Forces and potentials from energy bounds for ¹Σ⁺, ³Σ⁺ and ³Π in BeLi⁵⁺ at R = 0.8 bohr

Two electrons move in the continuum around fixed nuclei: Be and Li are a distance R apart, where R = 0.8. In atomic units Ĥ = h₁ + h₂ + 1/r₁₂, with h = −∇²/2 − 4/r_Be − 3/r_Li. Energies omit the nuclear repulsion, 12/0.8 = 15. The point group is C∞v, of whose rotations about the z axis only multiples of 45° are used to sort the states. In each of the sectors ¹Σ⁺ (totally symmetric), ³Σ⁺ and ³Π (transforming like x), the levels are E₀ ≤ E₁ ≤ …, with each multiplet counted once. What does an enclosure of E₀ prove about the exact state?

Bounds are rounded outwards (lower ones and ρ down, upper ones up), and the factor 2λ + 2c − s is rounded up. Relative widths come from the printed numbers.

Certified lower bounds on the levels of h include −12.089 (1σ), −8.237 (2σ), −4.860 (1π), −4.072 (3σ), −3.084 (4σ), −2.804 (2π) and −2.337 (3π). Their sums bound the levels of Ĥ, as the repulsion is positive. Bazley's projection, 1/r₁₂ ≥ (Q r₁₂ Q)⁻¹ with Q spanned by the pairs of 37 orbitals, restores part of it:

sector | some low configurations without repulsion | Bazley's E₀ ≥ | Bazley's E₁ ≥
¹Σ⁺ | (1σ)² −24.178, 1σ 2σ −20.326, (2σ)² −16.474 | −22.189 | −18.593
³Σ⁺ | 1σ 2σ −20.326, 1σ 3σ −16.161, 1σ 4σ −15.173 | −19.174 | −15.332
³Π | 1σ 1π −16.949, 1σ 2π −14.893, 1σ 3π −14.426 | −15.920 | −14.186

A normalized ψ of K correlated Gaussians has λ = ⟨Ĥ⟩ and r = (Ĥ − λ)ψ. Even with half its kinetic energy, h is certified to stay above −21. So with T the electrons' kinetic energy and any s > 0, Ĥ + c ≥ (T + s)/2 for c = 42 + s/2. Given ρ ≤ E₁ and μ ≥ ⟨r|(Ĥ + c)⁻¹|r⟩, the weighted Temple inequality bounds λ − E₀ by ε = μ(ρ + c)/(ρ − λ). Where Bazley's bound on E₀ is closer, ε is the distance to that. The part χ of ψ orthogonal to the exact state lies above ρ and has ⟨χ|Ĥ − E₀|χ⟩ ≤ ε, so ‖χ‖² ≤ b = ε/(ρ − λ) and ⟨χ|T|χ⟩ ≤ τ = 2ε + (2λ + 2c − s)b. By hydrogen's inequality ⟨χ|1/r|χ⟩ ≤ ‖χ‖‖∇χ‖, its 1/r₁₂ is at most √(bτ), and its Σ1/r over both electrons twice that. For an operator A ≥ 0, √⟨A⟩ obeys the triangle inequality, so the exact mean lies between the two values (√⟨ψ|A|ψ⟩ ± √⟨χ|A|χ⟩)², once the larger is divided by 1 − b. Each step is rounded outwards, with μ covering the rounding of λ, and each ± has one more unit in its last digit for the rounding of the root before it.

¹Σ⁺ has ρ = −18.593, s = 10 and c = 47. Some smaller bases give:

K | λ | μ | ε | b | τ | √(T in ψ) ± √τ | exact T
32 | −22.0398 | 0.00509 | 0.0420 | 0.0122 | 0.572 | 3.614 ± 0.758 | [8, 20]
64 | −22.04168 | 0.000459 | 0.00379 | 0.00110 | 0.0515 | 3.614 ± 0.228 | [11.4, 14.8]
128 | −22.041855 | 3.06×10⁻⁵ | 0.000253 | 7.34×10⁻⁵ | 0.00344 | 3.6139 ± 0.0588 | [12.63, 13.49]

At K = 256 (37 s), λ = −22.0418657 and μ = 3.01×10⁻⁶. Rounding up, ε = 0.0000248, b = 0.0000248/3.4488657 = 7.20×10⁻⁶, τ = 2·0.0000248 + 39.92·7.20×10⁻⁶ = 0.000338 and √(bτ) = 4.94×10⁻⁵.

A | mean in ψ | its root ± √(bound in χ) | exact mean | relative width
T | 13.06038 | 3.6139 ± 0.0185 | [12.92, 13.20] | 2.1%
1/r₁₂ | 1.971734 | 1.40418 ± 0.00704 | [1.952, 1.992] | 2.0%
Σ1/r_Be | 6.617414 | 2.57243 ± 0.00995 | [6.56, 6.67] | 1.7%
Σ1/r_Li | 3.534776 | 1.88010 ± 0.00995 | [3.497, 3.573] | 2.2%

³Σ⁺ has ρ = −15.332, s = 10 and c = 47. Some smaller bases give:

K | λ | μ | ε | b | τ | √(T in ψ) ± √τ | exact T
32 | −19.1491 | 0.00476 | 0.0249 | 0.00653 | 0.349 | 3.870 ± 0.592 | [10.7, 20.1]
64 | −19.15117 | 0.000367 | 0.00305 | 0.000799 | 0.0427 | 3.870 ± 0.208 | [13.4, 16.7]
128 | −19.151307 | 3.48×10⁻⁵ | 0.000289 | 7.57×10⁻⁵ | 0.00404 | 3.8699 ± 0.0637 | [14.48, 15.48]

At K = 256 (38 s), λ = −19.1513187 and μ = 4.55×10⁻⁶. Rounding up, ε = 0.0000378, b = 0.0000378/3.8193187 = 9.90×10⁻⁶, τ = 2·0.0000378 + 45.70·9.90×10⁻⁶ = 0.000529 and √(bτ) = 7.24×10⁻⁵.

A | mean in ψ | its root ± √(bound in χ) | exact mean | relative width
T | 14.97615 | 3.8699 ± 0.0231 | [14.79, 15.16] | 2.5%
1/r₁₂ | 1.149571 | 1.07218 ± 0.00852 | [1.131, 1.168] | 3.2%
Σ1/r_Be | 5.41446 | 2.3269 ± 0.0122 | [5.35, 5.48] | 2.4%
Σ1/r_Li | 4.53973 | 2.1307 ± 0.0122 | [4.48, 4.60] | 2.6%

³Π has ρ = −14.186, s = 10 and c = 47 (its Gaussians also reach ³Φ, which Bazley's bound puts above −13.259). Some smaller bases give:

K | λ | μ | ε | b | τ | √(T in ψ) ± √τ | exact T
32 | −15.8927 | 0.00309 | 0.0273 | 0.0160 | 0.891 | 3.198 ± 0.945 | [5, 18]
64 | −15.8938 | 0.000590 | 0.0114 | 0.00668 | 0.372 | 3.198 ± 0.611 | [6.6, 14.7]
128 | −15.89406 | 0.000110 | 0.00212 | 0.00125 | 0.0696 | 3.198 ± 0.265 | [8.6, 12.1]

At K = 256 (52 s), λ = −15.894104 and μ = 2.90×10⁻⁵. Rounding up, ε = 0.000558, b = 0.000558/1.708104 = 0.000327, τ = 2·0.000558 + 52.22·0.000327 = 0.0182 and √(bτ) = 0.00244.

A | mean in ψ | its root ± √(bound in χ) | exact mean | relative width
T | 10.2290 | 3.198 ± 0.136 | [9.3, 11.2] | 19%
1/r₁₂ | 1.00863 | 1.0043 ± 0.0495 | [0.91, 1.12] | 21%
Σ1/r_Be | 4.74175 | 2.1776 ± 0.0700 | [4.44, 5.06] | 13%
Σ1/r_Li | 2.72159 | 1.6497 ± 0.0700 | [2.49, 2.96] | 17%

The total energy E is E₀ ∈ [λ − ε, λ] plus the centres' own 15. The virial theorem gives the force on a uniform stretch, −R dE/dR = E + ⟨T⟩:

state | E | E + ⟨T⟩ | dE/dR | the frame tends to
¹Σ⁺ | [−7.0419, −7.0418] | [5.8781, 6.1582] | [−7.70, −7.34] | expand
³Σ⁺ | [−4.1514, −4.1513] | [10.6386, 11.0087] | [−13.77, −13.29] | expand
³Π | [−0.8947, −0.8941] | [8.4053, 10.3059] | [−12.9, −10.5] | expand

The exact means are ordered as follows.
T: ³Π < ¹Σ⁺ < ³Σ⁺
1/r₁₂: ³Π < ³Σ⁺ < ¹Σ⁺
Σ1/r_Be: ³Π < ³Σ⁺ < ¹Σ⁺
Σ1/r_Li: ³Π < ¹Σ⁺ < ³Σ⁺